A bound from hypervirial identities for a quadratic-plus-quartic potential in three dimensions

A particle in three dimensions has H = −∇² + V with V = r⁴/4 + 4r² (ħ²/2m = 1). E₀ is its lowest energy with angular momentum ℓ = 3. Bound E₀ from below using only the relations between the moments of an eigenstate.

Bounds are rounded outwards (lower ones down, upper ones up). Gaps and percentages come from the rounded numbers as printed.

Writing ψ = r³Yf(r), with Y a spherical harmonic, makes f a radial function in 9 dimensions, with ∇²f = f″ + 8f′/r and weight r⁸.

In an eigenstate the commutator of H with rⁿ⁺¹ d/dr averages to zero. Eliminating f′² by the equation of motion leaves E⟨rⁿ⟩ = ⟨rⁿV + rⁿ⁺¹V′/(2n + 2)⟩ − (n(n − 7)(n + 7)/(4(n + 1)))⟨rⁿ⁻²⟩. A combination of these reads E⟨w⟩ = ⟨wU⟩, and if its weight w(r) is positive then E ≥ inf U.

Here
  n = 2: E⟨r²⟩ = ⟨5r⁶/12 + 16r⁴/3 + 15/2⟩
The weight w = r² gives wU = 5r⁶/12 + 16r⁴/3 + 15/2, and
  r²(U − 79/6) = 5r⁶/12 + 16r⁴/3 − 79r²/6 + 15/2 = (r² − 1)²(5r²/12 + 71/48) + (75/16)(r² − 17/15)² ≥ 0
so E₀ ≥ 79/6 > 13.166.

Upper bound. The mean energy of any trial state is at least E₀. The state f = e^(−ar²/2) has ⟨rⁿ⁺²⟩/⟨rⁿ⟩ = (n + 9)/(2a), and kinetic energy 9a/2. So ⟨H⟩ = 9a/2 + 99/(16a²) + 18/a, which has a minimum near a = 2.28, and a = 7/3 gives E₀ ≤ 21/2 + 891/784 + 54/7 = 15171/784 < 19.351.

So 13.166 ≤ E₀ ≤ 19.351, a gap of 32% of the height above the bottom of the well. Numerically (uncertified) E₀ ≈ 19.3392. On the same scale the lower bound misses it by 32%, and the upper by 0.061%.